Bounds from concavity in the t–J model on a chain with four-rings, hexagons and five sites per cell at n = 9/10

Spin-½ electrons move on an infinite one-dimensional lattice with sites A, B, C, D and E in each cell, and the operators c are projected so that no site is doubly occupied. Each cell's bonds, with the far end's cell offset in brackets, are of four types:
  α: A–D, A–E
  β: B–D, B–E, C–D, C–E
  γ: A–A(1)
  δ: C–B(1)
Coordination numbers are 4 for A, and 3 for B, C, D and E.

  H = Σ_bonds [−t T_ij + J(S_i·S_j − (1/4) n_i n_j)],

with T_ij = Σ_σ (c†_iσ c_jσ + h.c.), n_i = n_i↑ + n_i↓ and S_i the spin at i. Here t = 1 and J = 0.4. There are n = 9/10 electrons per site, or 9/2 per cell, and e is the ground-state energy per site. What do energy bounds at other values of J prove about w = ⟨∂H/∂J⟩ per site, in any ground state at J = 0.4?

Bounds on e and w are rounded outwards (lower ones down, upper ones up). Gaps come from the printed numbers.

Here w = 0.4⟨S_i·S_j on α bonds⟩ − 0.1⟨n_i n_j on α bonds⟩ + 0.8⟨S_i·S_j on β bonds⟩ − 0.2⟨n_i n_j on β bonds⟩ + 0.2⟨S_i·S_j on γ bonds⟩ − 0.05⟨n_i n_j on γ bonds⟩ + 0.2⟨S_i·S_j on δ bonds⟩ − 0.05⟨n_i n_j on δ bonds⟩, averaged over equivalent terms. The ground state at J = 0.4 is a trial state at any other J, so e(J) ≤ e(0.4) + (J − 0.4)w. A lower bound at a larger J therefore limits w from below, and one at a smaller J from above.

Lower bounds come from Anderson's argument. In a symmetry-averaged state equivalent terms have equal means, so one cell of H − μ Σ n_i has the same mean as any cluster operator h with the same total coefficient for each type of term. That mean is at least the lowest level of h over all particle numbers. The equivalent sites are B ~ C and D ~ E. The coefficients are optimized on the sites A0 C0 D0 A1 B1, and then on A0 B0 C0 D0 E0 A1 B1 C1 D1 E1, there with T_ij and S_i·S_j allowed on further pairs, in 3 s a point. Sites are named by position, so B1 is site B of cell 1. Upper bounds are from matrix-product states of bond dimension up to 56. The gap between the two is given relative to the energy that the upper bound gains over uncorrelated sites, filled at random.

At J = 0.4, with sites numbered from 1 as listed, the coefficients on five sites, at μ = 2.34, round to
  h = −2 T_13 − 4 T_23 − T_14 − T_25 + 0.8 S_1·S_3 + 1.6 S_2·S_3 + 0.4 S_1·S_4 + 0.4 S_2·S_5 − 0.2 n_1 n_3 − 0.4 n_2 n_3 − 0.1 n_1 n_4 − 0.1 n_2 n_5 − 1.63 n_1 − 0.71 n_4 − 3.87 n_2 − 0.81 n_5 − 4.68 n_3.
With 0, 1, 2, … electrons the lowest levels are about 0.00, −8.68, −12.05, −13.45, −14.102, −14.103. The proved minimum gives e ≥ [−14.1031 + 2.34 × 4.5]/5 ≥ −0.715.

At J = 0.8, the coefficients on five sites, at μ = 1.42, round to
  h = −2 T_13 − 4 T_23 − T_14 − T_25 + 1.6 S_1·S_3 + 3.2 S_2·S_3 + 0.8 S_1·S_4 + 0.8 S_2·S_5 − 0.4 n_1 n_3 − 0.8 n_2 n_3 − 0.2 n_1 n_4 − 0.2 n_2 n_5 − 0.99 n_1 − 0.43 n_4 − 2.16 n_2 − 0.68 n_5 − 2.84 n_3.
The levels are about 0.00, −6.97, −10.07, −11.25, −11.908, −11.906. The proved minimum gives e ≥ [−11.9076 + 1.42 × 4.5]/5 ≥ −1.104.

The table's other lower bounds, including all those on 10 sites, come from separate certificates that are not shown. Unless stated otherwise, what follows uses the better lower bound in each row.
J | lower bound, 5 sites | lower bound, 10 sites | upper bound | uncorrelated sites | gap
0 | −0.330 | −0.330 | – | – | –
0.1 | −0.425 | −0.372 | – | – | –
0.2 | −0.522 | −0.438 | −0.403 | −0.065 | 10%
0.3 | −0.618 | −0.510 | – | – | –
0.4 | −0.715 | −0.584 | −0.545 | −0.130 | 9.4%
0.6 | −0.909 | −0.733 | – | – | –
0.8 | −1.104 | −0.889 | −0.846 | −0.259 | 7.3%
1.2 | −1.495 | −1.219 | – | – | –
1.6 | −1.887 | −1.561 | – | – | –

The chords from J = 0.4 are:
  to 0: w ≤ (−0.545 + 0.330)/0.4 ≤ −0.537
  to 0.1: w ≤ (−0.545 + 0.372)/0.3 ≤ −0.576
  to 0.2: w ≤ (−0.545 + 0.438)/0.2 ≤ −0.535
  to 0.3: w ≤ (−0.545 + 0.510)/0.1 ≤ −0.350
  to 0.6: w ≥ (−0.733 + 0.545)/0.2 ≥ −0.940
  to 0.8: w ≥ (−0.889 + 0.545)/0.4 ≥ −0.860
  to 1.2: w ≥ (−1.219 + 0.545)/0.8 ≥ −0.843
  to 1.6: w ≥ (−1.561 + 0.545)/1.2 ≥ −0.847
So −0.843 ≤ w ≤ −0.576, from J = 1.2 and 0.1. The trial state has −0.735 (uncertified). With five sites the range is −1.119 to −0.537. The short chord to 0.6 is not the best, and over so small a step the gap 0.039 amounts to 0.20 in w.

At J = 0.2 the best chords go to 0.8 and 0: w ≥ (−0.889 + 0.403)/0.6 ≥ −0.810 and w ≤ (−0.403 + 0.330)/0.2 ≤ −0.365, against −0.639 in the trial state.
At J = 0.8 the best chords go to 1.6 and 0.2: w ≥ (−1.561 + 0.846)/0.8 ≥ −0.894 and w ≤ (−0.846 + 0.438)/0.6 ≤ −0.680, against −0.766 in the trial state.
These two ranges overlap, so they do not prove that w changes at all. Concavity also fills in the table: e(0.5) is at least the average of −0.584 and −0.733, so at least −0.659, and at most −0.545 + 0.1 × (−0.576) ≤ −0.602.